Proving Temple's hypothesis for ¹Σg⁺, ³Σu⁺ and ¹Σu⁺ in BHe₂⁷⁺ (line, R = 0.5 bohr)

Two electrons move in the continuum around fixed nuclei: He(1), B and He(2) lie on a line in that order, with spacing R, where R = 0.5. In atomic units Ĥ = h₁ + h₂ + 1/r₁₂, with h = −∇²/2 − 2/r_He(1) − 5/r_B − 2/r_He(2). Energies omit the nuclear repulsion, 2·10/0.5 + 4/1 = 44. The point group is D∞h, of whose rotations about the z axis only multiples of 45° are used to sort the states. In each of the sectors ¹Σg⁺ (totally symmetric), ³Σu⁺ (transforming like z) and ¹Σu⁺, the levels are E₀ ≤ E₁ ≤ …, with each multiplet counted once. How much repulsion must a bound on E₁ keep for Temple's inequality to bound E₀?

Bounds are rounded outwards (lower ones and ρ down, upper ones up). Gaps and widths come from the printed numbers, and the gaps are rounded up.

For a normalized ψ of K symmetrized correlated Gaussians, λ = ⟨Ĥ⟩ is an upper bound and r = (Ĥ − λ)ψ is the residual. If λ < ρ ≤ E₁, then (Ĥ − E₀)(Ĥ − ρ) ≥ 0, which gives Temple's E₀ ≥ λ − ‖r‖²/(ρ − λ). Even with half its kinetic energy, h is certified to stay above −34. So with T the electrons' kinetic energy and any s > 0, Ĥ + c ≥ (T + s)/2 for c = 68 + s/2. Dividing the product by Ĥ + c discounts the residual's short wavelengths, and gives the weighted bound E₀ ≥ λ − μ(ρ + c)/(ρ − λ) for a certified μ ≥ 2⟨r|(T + s)⁻¹|r⟩. Both norms are rounded up far enough to cover the rounding of λ.

The states of h below −2.03 are counted by the eigenvalues above 1 of its Birman–Schwinger kernel. Expanding that in 1950 Sturmians, with a bound on the rest, shows that eigenvalue number 31 is at most 0.923, so there are only 30: 6×σg + 4×σu + 4×πu + 2×πg + 2×δg + δu + φu. Gaussian orbitals |i⟩ approximate those, and 3×σu + 3×σg + 2×πu + πg + δg more, marked °, allow for correlation. Bounds on their residuals prove h ≥ Σ eᵢ|i⟩⟨i| − 2.03(1 − P), where P projects on all 44. These are the main ones used below, with their radius about the centre of charge, their mean inverse distance from each kind of centre (which shows where they sit) and their e:

orbital | √⟨r²⟩ | ⟨1/r_He(1)⟩ | ⟨1/r_B⟩ | e
1σg | 0.334 | 2.03 | 5.07 | −20.462
1σu | 0.663 | 2.25 | 1.91 | −10.543
2σg | 0.902 | 1.51 | 1.98 | −7.882
3σg | 1.1 | 1.27 | 1.11 | −5.104
2σu | 1.6 | 0.92 | 0.89 | −4.431
4σg | 1.9 | 0.72 | 0.89 | −3.755
3σu | 2.0 | 0.62 | 0.60 | −2.623
4σu | 2.8 | 0.52 | 0.51 | −2.478
6σg | 3.2 | 0.43 | 0.51 | −2.202
5σu° | 1.7 | 1.53 | 1.09 | −0.918
8σg° | 1.5 | 1.30 | 2.08 | −0.212
6σu° | 1.1 | 2.10 | 1.67 | 0.167
7σu° | 0.59 | 3.03 | 3.11 | 9.997
9σg° | 0.57 | 2.14 | 6.84 | 11.702

Without repulsion a configuration has its bare energy, the sum of its e. A state with an electron outside P is only known to lie above −20.462 − 2.03 = −22.492, a ceiling on every bound from these orbitals. Bazley's projection restores part of the repulsion: by Cauchy–Schwarz, 1/r₁₂ is at least the operator that is (Q r₁₂ Q)⁻¹ on a set Q of configurations and 0 elsewhere, so that replacement lowers every level. A bound is set either by an eigenvalue of the matrix inside Q or by something left outside. Q starts from the lowest two configurations. Each later step adds the lowest one outside if that holds the bound down, and otherwise the one that gains most at that step. The first few give a certificate: with their bare energies D on a diagonal and a rounded matrix M ≥ Q r₁₂ Q, completing squares in D + M⁻¹ − x leaves as many negative ones as there are eigenvalues below x. That is done with the exact M⁻¹ and shown rounded, without terms under 0.0005, and rounding M and x can leave it a little below the table's row for the same configurations. The conclusions use each table's last row, and not these short certificates. Each table also shows how far below λ the two bounds on E₀ fall with that ρ, rounded up.

¹Σg⁺ has 9·10/2 (σg⊗σg) + 7·8/2 (σu⊗σu) + 6·7/2 (πu⊗πu) + 3·4/2 (πg⊗πg) + 3·4/2 (δg⊗δg) + 1·2/2 (δu⊗δu) + 1·2/2 (φu⊗φu) = 108 configurations. With K = 128 (19 s), λ = −37.8652861, ‖r‖² = 3.32, s = 20, c = 78 and μ = 6.72×10⁻⁶.

added to Q | its bare energy | ρ set by | ρ | ρ − λ | Temple gap | weighted gap
nothing |  | 1σg 2σg | −28.344 | 9.5212861 | 0.349 | 0.0000351
(1σg)² | −20.462 − 20.462 = −40.924 | 1σg 2σg | −28.344 | 9.5212861 | 0.349 | 0.0000351
1σg 2σg | −20.462 − 7.882 = −28.344 | Q's matrix | −27.117 | 10.7482861 | 0.309 | 0.0000319
1σg 4σg | −20.462 − 3.755 = −24.217 | Q's matrix | −27.066 | 10.7992861 | 0.308 | 0.0000317
1σg 9σg° | −20.462 + 11.702 = −8.760 | Q's matrix | −27.035 | 10.8302861 | 0.307 | 0.0000317
1σg 8σg° | −20.462 − 0.212 = −20.674 | Q's matrix | −26.992 | 10.8732861 | 0.306 | 0.0000316
1σg 6σg | −20.462 − 2.202 = −22.664 | Q's matrix | −26.942 | 10.9232861 | 0.304 | 0.0000315
all 108 |  | Q's matrix | −26.789 | 11.0762861 | 0.300 | 0.0000311

Dropping the repulsion already gives ρ > λ. For the first three, with x = −27.067:

rows of M | rows of M⁻¹, to four decimals | diagonal of D + M⁻¹ − x
0.424  −0.141  −0.049 | 2.5212  0.4442  0.1300 | −11.3358
−0.141  0.872  −0.245 | 0.4442  1.2710  0.1864 | −0.0060
−0.049  −0.245  1.787 | 0.1300  0.1864  0.5887 | 3.4387

The quadratic form is about −11.336(v₁ − 0.039v₂ − 0.011v₃)² + 3.440(v₃ + 0.056v₂)² + 0.0007v₂². Outside Q nothing is below 1σg 3σg at −25.566, so E₁ ≥ −27.067, against the table's −27.066.

³Σu⁺ has 9·7 (σg⊗σu) + 6·3 (πu⊗πg) + 3·1 (δg⊗δu) = 84 configurations. With K = 256 (57 s), λ = −29.4668262, ‖r‖² = 1.73, s = 20, c = 78 and μ = 3.52×10⁻⁶.

added to Q | its bare energy | ρ set by | ρ | ρ − λ | Temple gap | weighted gap
nothing |  | 1σg 2σu | −24.893 | 4.5738262 | 0.379 | 0.0000409
1σg 1σu | −20.462 − 10.543 = −31.005 | 1σg 2σu | −24.893 | 4.5738262 | 0.379 | 0.0000409
1σg 2σu | −20.462 − 4.431 = −24.893 | Q's matrix | −24.207 | 5.2598262 | 0.329 | 0.0000360
1σg 4σu | −20.462 − 2.478 = −22.940 | Q's matrix | −24.182 | 5.2848262 | 0.328 | 0.0000359
1σg 5σu° | −20.462 − 0.918 = −21.380 | Q's matrix | −24.161 | 5.3058262 | 0.327 | 0.0000358
1σg 6σu° | −20.462 + 0.167 = −20.295 | Q's matrix | −24.146 | 5.3208262 | 0.326 | 0.0000357
1σg 7σu° | −20.462 + 9.997 = −10.465 | Q's matrix | −24.138 | 5.3288262 | 0.325 | 0.0000356
all 84 |  | Q's matrix | −24.116 | 5.3508262 | 0.324 | 0.0000355

Dropping the repulsion already gives ρ > λ. For the first three, with x = −24.183:

rows of M | rows of M⁻¹, to four decimals | diagonal of D + M⁻¹ − x
0.745  −0.153  −0.062 | 1.3789  0.1559  0.0556 | −5.4431
−0.153  1.496  −0.401 | 0.1559  0.7142  0.1111 | 0.0042
−0.062  −0.401  2.664 | 0.0556  0.1111  0.3934 | 1.6364

The quadratic form is about −5.443(v₁ − 0.029v₂ − 0.010v₃)² + 1.637(v₃ + 0.069v₂)² + 0.0009v₂². Outside Q nothing is below 1σg 3σu at −23.085, so E₁ ≥ −24.183, against the table's −24.182.

¹Σu⁺ has 9·7 (σg⊗σu) + 6·3 (πu⊗πg) + 3·1 (δg⊗δu) = 84 configurations. With K = 256 (61 s), λ = −29.0288710, ‖r‖² = 1.93, s = 20, c = 78 and μ = 3.77×10⁻⁶.

added to Q | its bare energy | ρ set by | ρ | ρ − λ | Temple gap | weighted gap
nothing |  | 1σg 2σu | −24.893 | 4.1358710 | 0.467 | 0.0000485
1σg 1σu | −20.462 − 10.543 = −31.005 | 1σg 2σu | −24.893 | 4.1358710 | 0.467 | 0.0000485
1σg 2σu | −20.462 − 4.431 = −24.893 | Q's matrix | −24.186 | 4.8428710 | 0.399 | 0.0000419
1σg 4σu | −20.462 − 2.478 = −22.940 | Q's matrix | −24.157 | 4.8718710 | 0.397 | 0.0000417
1σg 5σu° | −20.462 − 0.918 = −21.380 | Q's matrix | −24.129 | 4.8998710 | 0.394 | 0.0000415
1σg 6σu° | −20.462 + 0.167 = −20.295 | Q's matrix | −24.107 | 4.9218710 | 0.393 | 0.0000413
1σg 7σu° | −20.462 + 9.997 = −10.465 | Q's matrix | −24.085 | 4.9438710 | 0.391 | 0.0000412
all 84 |  | Q's matrix | −24.057 | 4.9718710 | 0.389 | 0.0000410

Dropping the repulsion already gives ρ > λ. For the first three, with x = −24.158:

rows of M | rows of M⁻¹, to four decimals | diagonal of D + M⁻¹ − x
0.626  −0.186  −0.080 | 1.6779  0.2336  0.0862 | −5.1691
−0.186  1.486  −0.407 | 0.2336  0.7349  0.1195 | −0.0001
−0.080  −0.407  2.660 | 0.0862  0.1195  0.3968 | 1.6148

The quadratic form is about −5.169(v₁ − 0.045v₂ − 0.017v₃)² + 1.616(v₃ + 0.076v₂)² + 0.0011v₂². Outside Q nothing is below 1σg 3σu at −23.085, so E₁ ≥ −24.158, against the table's −24.157.

Below, E₀ is enclosed by λ and the smallest gap. Separate Ritz calculations bound E₁ from above. The width of E₀'s enclosure is given relative to the ionization energy (the ion's ground energy, from a separate trial function, less this level's upper bound: −20.460 + 37.865 = 17.405 for ¹Σg⁺, −20.460 + 29.466 = 9.006 for ³Σu⁺, −20.460 + 29.028 = 8.568 for ¹Σu⁺).

sector | leading configurations of E₀ → E₁ (uncertified) | E₀ | width | E₁ | E₁ − E₀
¹Σg⁺ | (1σg)² (99%) → 1σg 2σg (96%) | [−37.8653172, −37.8652861] | 0.00018% | [−26.789, −26.700] | [11.076, 11.166]
³Σu⁺ | 1σg 1σu (over 99%) → 1σg 2σu (98%) | [−29.4668617, −29.4668262] | 0.00039% | [−24.116, −24.098] | [5.350, 5.369]
¹Σu⁺ | 1σg 1σu (99%) → 1σg 2σu (96%) | [−29.0289120, −29.0288710] | 0.00048% | [−24.057, −24.018] | [4.971, 5.011]

The second Ritz value of ψ's Gaussians, −26.571 in ¹Σg⁺, −24.065 in ³Σu⁺ and −23.995 in ¹Σu⁺, is above E₁ and would be a false ρ. The lowest triplet is ³Σu⁺, as the same methods give ³Σg⁺ ≥ −27.097, ³Πu ≥ −27.074, ³Πg ≥ −24.089 and at least −23.785 in every other sector.